The dipole moment μ_z of fluoramine from density matrices under an energy cap

Fluoramine, NH₂F, has the mirror plane yz, with z pointing from N to F and the NH₂ bisector tilted by ω from −z towards +y. It has N–H = 1.03 Å, N–F = 1.42 Å, ∠HNH = 104° and ω = 70°. Ĥ is the Coulomb Hamiltonian of 10 electrons (8 more are frozen) in 8 orbitals: 1a″² 5a′² 6a′² 2a″² 7a′² of Hartree–Fock (RHF) in cc-pVDZ, and the 3 virtual combinations closest to the STO-3G space. Its rounded integrals define a finite-basis problem, not the continuum one. Energies are in mEh, with totals counted from E(RHF) = −154.971 Eh. The Fock levels are 1a″ −731 (40% on N), 5a′ −692 (66% on F), 6a′ −649 (74% on F), 2a″ −576 (63% on F), 7a′ −462 (75% on N), 8a′ 375 (63% on N), 9a′ 544 (60% on H) and 3a″ 562 (58% on H). Percentages are uncertified weights of orbitals on sets of like atoms and, below, of vectors in excitations i → a of the RHF determinant (only the largest are listed).

ψ is the lowest of 606 ¹A′ states (in Cs), and A is the dipole moment μ_z, Σqz over all charges q, about the centre of nuclear charge (in D). Operators are projected on these states. Enclose ⟨A⟩ in ψ by semidefinite programs over the 583 elements of the one- and two-electron density matrices, given the electron number N, the spin S and an upper bound U on the energy. Bounds are rounded outwards. Widths are taken from the printed bounds; other table entries, intermediate steps and diagnostics use unrounded values.

The one-electron matrix of A has the rounded eigenvalues −3.52, −3.5, −3.21, 2.67, 3.24, 3.61, 4.46, 4.51, and the frozen electrons add −0.73. Filling the unrounded ones from either end with 5 pairs gives A₋ = −9.4 ≤ A ≤ A₊ = 36.3. Shell by shell, RHF gives −0.726 (frozen electrons) + 2×0.858 (1a″) − 2×1.431 (5a′) − 2×1.702 (6a′) − 2×0.570 (2a″) + 2×2.304 (7a′) ≈ −1.81. Every state has ⟨O†O⟩ ≥ 0 for O ~ aa (D), a†a† (Q) and a†a (G), and ⟨O†O + OO†⟩ ≥ 0 for aaa (T1) and a†aa (T2). For O ~ a†a that keep its spin and spatial symmetry, the eigenstate ψ also obeys 13 Brillouin equations ⟨[Ĥ, O]⟩ = 0 (B) and, being the lowest, stability, ⟨[O†, [Ĥ, O]]⟩ ≥ 0 (St). So ⟨A⟩ lies between the extremes of A over all density matrices that pass these tests and have ⟨Ĥ⟩ ≤ U; no gap is needed. With U = −57.11, from full CI, verified dual solutions give these intervals, whose widths are in units of 0.306, the distance from RHF's −1.811 to the uncertified true −1.505:
conditions | largest block | seconds | energy ≥ | ⟨A⟩ | width
D and occupations ≤ 2 | 21 | 0.86 | −7176 | [−9.4, 19.2] | 93
DQ | 21 | 1.4 | −173 | [−4.0, 3.4] | 24
DQG | 34 | 4.0 | −63.3 | [−2.2, −0.7] | 4.9
DQG + B | 34 | 3.7 | −63.3 | [−1.65, −1.27] | 1.2
DQG + T1 + T2 | 260 | 140 | −57.187 | [−1.59, −1.42] | 0.56
DQG + T1 + T2 + B | 260 | 170 | −57.187 | [−1.523, −1.485] | 0.12

B removes 75% of the DQG width. It cannot raise the energy bound, since the relaxed set is closed under orbital rotations. T1 and T2 take the distance from that bound to U from 6.19 to 0.077, for which a square-root law predicts a width of 1.5×√(0.077/6.19) ≈ 0.17; it is 0.17. Keeping occupations between 0 and 2, DQG + B gives [−1.70, −1.22] without D, [−1.77, −0.95] without Q and [−2.1, 2.8] without G.

On states of this N and S, with the squares O†O sorted by O's spin, the DQG certificates read, with rounded multipliers, A + 2.2 ⪰ 0.0582(U − Ĥ) + squares, whose mean in ψ includes 57% from singlet G, 20% from triplet G and 10% from singlet Q; and −0.7 − A ⪰ 0.0583(U − Ĥ) + squares, whose mean in ψ includes 65% from singlet G, 18% from triplet G and 8.3% from singlet Q. DQG's extreme one-electron density matrices (uncertified) differ most in:
element | of A | at the minimum | in ψ | at the maximum
6a′–8a′ | 2.3 | −0.055 | 0.021 | 0.096
7a′–8a′ | 0.87 | −0.066 | −0.016 | 0.034
5a′–8a′ | 1.66 | −0.018 | 0.032 | 0.079
2a″–3a″ | 0.7 | −0.008 | 0.015 | 0.050
The minimum has |⟨[Ĥ, O]⟩| = 150 for the rotation of 6a′ into 8a′, and a violated doublet T2 condition, led by a†(8a′) a(8a′) a(6a′). The maximum has |⟨[Ĥ, O]⟩| = 150 for the rotation of 6a′ into 8a′, and a violated doublet T2 condition, led by a†(9a′) a(8a′) a(3a″).

Looser caps give these intervals, beside the extremes over genuine states under the same cap:
cap U | all ¹A′ states (uncertified) | DQG | DQG + B | DQG + B + St
none | – | [−9.4, 36.3] | [−7.2, 36.2] | [−4.8, 16.6]
0 (RHF) | [−3.7, 0.7] | [−3.8, 0.9] | [−2.1, −0.5] | [−2.1, −0.5]
−55.4 (CISD) | [−1.88, −1.13] | [−2.3, −0.6] | [−1.67, −1.24] | [−1.67, −1.24]
−57.11 (full CI) | [−1.523, −1.487] | [−2.2, −0.7] | [−1.65, −1.27] | [−1.65, −1.27]

Under the RHF and CISD caps, DQG + B gives a narrower interval than perfect knowledge of which density matrices belong to states would. With no cap, B and St leave 47% of DQG's interval, and B alone 95%. The RHF value, −1.8107, is first excluded by DQG + B, and DQG + T1 + T2 + B proves that correlation in this space raises ⟨A⟩ by 0.287 to 0.326 D. ⟨A⟩ is negative, as DQG is the first to prove.